Two-sided bounds for a Dirac particle in a half-screened charge

In the continuum in three dimensions (ħ = c = 1, unit mass), the radial Dirac equations are G′ + κG/r = (1 + E − V)F and F′ − κF/r = (1 − E + V)G, with V = −0.475(1 + e^(−0.2r))/r. The less singular solution is taken at r = 0. Bound the lowest level above −1 for κ = −1 (1s1/2), κ = −2 (2p3/2) and κ = 1 (2p1/2). Errors are relative to the binding energy 1 − E.

Bounds are rounded outwards (lower ones down, upper ones up). Errors come from the printed numbers.

Eliminating F shows that Q = ∫[(G′ + κG/r)²/(1 + E − V) + (1 − E + V)G²] dr vanishes on an eigenfunction. Its denominator is positive for E > −1, as V ≤ 0. Completing the square with any guess y(r) for −F/G gives Q ≥ ∫(1 + y²)(L − E)G² dr, where L = V + (1 − y² + y′ − 2κy/r)/(1 + y²). So E ≥ inf L. Since Q falls as E rises, any G with Q < 0 at a trial energy under 1 puts a level below it (Talman's minimax). Averages are taken in G². From a simple start, and with coefficients from convex optimization, each step adds the term that does best and can be rounded and proved in interval arithmetic, with near ties going to the shorter formula. A few of the others, picked by rank, are compared with it, using unrounded and uncertified optima. The tables give L at a few radii, the lower bound's error, and the time to round and prove it. Errors are measured from the middle of a validated node count's interval.

Take κ = −1 (1s1/2). As V ≥ −0.95/r, E ≥ √(1 − 0.95²) ≥ 0.312 (15%).
1. With y = 0.724, L = V + (0.475824 + 1.448/r)/1.524176 ≥ 0.312, tightest at r = ∞.
2. Adding r/(2 + r) removes 85% of the error. That gain would be 98% as large with e^(−0.5r) and 10% with 1/(0.02 + r). With y = 0.73 − 0.066r/(2 + r), y′ + 2y/r = 1.46/r − 0.132(3 + r)/(2 + r)² and L ≥ 0.387, tightest at r ≈ 0.24 and ∞.
3. Adding r e^(−0.5r) removes 96% of the error. That gain would be 99.9% as large with e^(−r) and 37% with 1/(0.2 + r). With y = 21/29 − 0.07r/(2 + r) + 0.0264r e^(−0.5r), y′ + 2y/r = 42/(29r) − 0.14(3 + r)/(2 + r)² + 0.0132(6 − r)e^(−0.5r) and L ≥ 0.39928, tightest at r ≈ 0.13 and 1.1.
4. Adding r/√(1 + r²) removes 41% of the error. That gain would be 51% as large with r e^(−5r) and 12% with 1/(1 + r). With y = 0.72395 − 0.06r/(2 + r) + 0.032r e^(−0.5r) − 0.00896r/√(1 + r²), y′ + 2y/r = 1.4479/r − 0.12(3 + r)/(2 + r)² + 0.016(6 − r)e^(−0.5r) − 0.00896(3 + 2r²)/(1 + r²)^(3/2) and L ≥ 0.39948, tightest at r ≈ 0.28 and 1.4.
A node count gives 0.39976875 < E < 0.39976876.
step | L(0.04) | L(0.25) | L(0.7) | L(1.5) | L(3) | error | time
1 | 0.407 | 0.405 | 0.401 | 0.394 | 0.384 | 15% | 20 ms
2 | 0.428 | 0.387 | 0.396 | 0.409 | 0.417 | 2.1% | 0.1 s
3 | 0.40011 | 0.39943 | 0.39945 | 0.39958 | 0.40473 | 0.081% | 0.1 s
4 | 0.39976 | 0.39949 | 0.39968 | 0.39950 | 0.40349 | 0.048% | 0.3 s
G = r e^(−1.6r) has ⟨V⟩ = −2071/1445 ≈ −1.43322 and ⟨1.6²/(1.53 − V)⟩ ≈ 0.96225, whose sum is below −0.47, so E ≤ 0.53 (22%). G = r^0.31 e^(−0.933r) has ⟨V⟩ ≈ −2.771737267 and ⟨(0.69/r + 0.933)²/(1.399777 − V)⟩ ≈ 2.171508277, whose sum is below −0.600223, so E ≤ 0.399777 (0.0014%). The Schrödinger equation gives about 0.6305, rest mass included, which these bounds exclude even without the node count.

Take κ = −2 (2p3/2). As V ≥ −0.95/r, E ≥ √(1 − (0.95/2)²) ≥ 0.8799 (104%).
1. With y = 0.253, L = V + (0.935991 + 1.012/r)/1.064009 ≥ 0.8796, tightest at r = ∞.
2. Adding r/(10 + r) removes 99.8% of the error. That gain would be 99.6% as large with e^(−0.1r). With y = 0.256 − 0.0984r/(10 + r), y′ + 4y/r = 1.024/r − 0.1968(25 + 2r)/(10 + r)² and L ≥ 0.941, tightest at r ≈ 3.4 and 11.
3. Adding e^(−0.5r) removes 89% of the error. That gain would be 92% as large with 1/(5 + r). With y = 0.25717 − 0.10171r/(10 + r) − 0.0045e^(−0.5r), y′ + 4y/r = 1.02868/r − 0.20342(25 + 2r)/(10 + r)² + 0.00225(r − 8)e^(−0.5r)/r and L ≥ 0.941129, tightest at r ≈ 2.8 and 7.4.
A node count gives 0.9411444 < E < 0.9411445.
step | L(1) | L(2.9) | L(5.1) | L(8.3) | L(10) | error | time
1 | 0.9669 | 0.9522 | 0.9395 | 0.9262 | 0.9209 | 105% | 20 ms
2 | 0.94476 | 0.94103 | 0.94107 | 0.94105 | 0.94102 | 0.25% | 80 ms
3 | 0.941196 | 0.941130 | 0.941135 | 0.941133 | 0.941160 | 0.026% | 0.3 s
G = r² e^(−0.46r) has ⟨V⟩ ≈ −0.1589894 and ⟨0.46²/(1.942 − V)⟩ ≈ 0.1009815, whose sum is below −0.058, so E ≤ 0.942 (1.5%). G = r^1.67 e^(−0.392r) has ⟨V⟩ ≈ −0.16369757 and ⟨(0.33/r + 0.392)²/(1.941176 − V)⟩ ≈ 0.10487322, whose sum is below −0.058824, so E ≤ 0.941176 (0.054%).

Take κ = 1 (2p1/2).
1. With y = −0.03 − 1.1e^(−r), y′ − 2y/r = 0.06/r + 1.1(2 + r)e^(−r)/r and L ≥ 0.849, tightest at r ≈ 0.35 and 2.7.
2. Adding r/(1 + r) removes 68% of the error. That gain would be 39% as large with e^(−5r). With y = −0.95 − 0.26e^(−r) + 1.208r/(1 + r), y′ − 2y/r = 1.9/r + 0.26(2 + r)e^(−r)/r − 1.208(1 + 2r)/(1 + r)² and L ≥ 0.874, tightest at r ≈ 0.52, 3.3 and ∞.
3. Adding r/(5 + r) removes 94% of the error. That gain would be 96% as large with 1/(10 + r). With y = −1.54 + 0.172e^(−r) + 2.156r/(1 + r) − 0.424r/(5 + r), y′ − 2y/r = 3.08/r − 0.172(2 + r)e^(−r)/r − 2.156(1 + 2r)/(1 + r)² + 0.424(5 + 2r)/(5 + r)² and L ≥ 0.88497, tightest at r ≈ 0.24, 1.7 and 4.6.
A node count gives 0.885730 < E < 0.885731.
step | L(0.2) | L(0.91) | L(2.3) | L(4.5) | L(8) | error | time
1 | 0.885 | 0.889 | 0.852 | 0.879 | 0.935 | 32% | 90 ms
2 | 0.925 | 0.880 | 0.877 | 0.876 | 0.883 | 10% | 0.2 s
3 | 0.88522 | 0.88612 | 0.88521 | 0.88498 | 0.88759 | 0.67% | 0.4 s
G = r² e^(−0.7r) has ⟨V⟩ = −864101/3276800 ≈ −0.26370 and ⟨(3/r − 0.7)²/(1.919 − V)⟩ ≈ 0.18224, whose sum is below −0.081, so E ≤ 0.919 (29%). G = r^0.56 e^(−0.347r) has ⟨V⟩ ≈ −0.515976 and ⟨(1.56/r − 0.347)²/(1.8885 − V)⟩ ≈ 0.404378, whose sum is below −0.1115, so E ≤ 0.8885 (2.4%).

Without the node counts, the best bounds above put E(−2) − E(−1) between 0.54135 and 0.54170, and E(1) − E(−2) between −0.0563 and −0.0526, which fixes the sign of this spin–orbit splitting.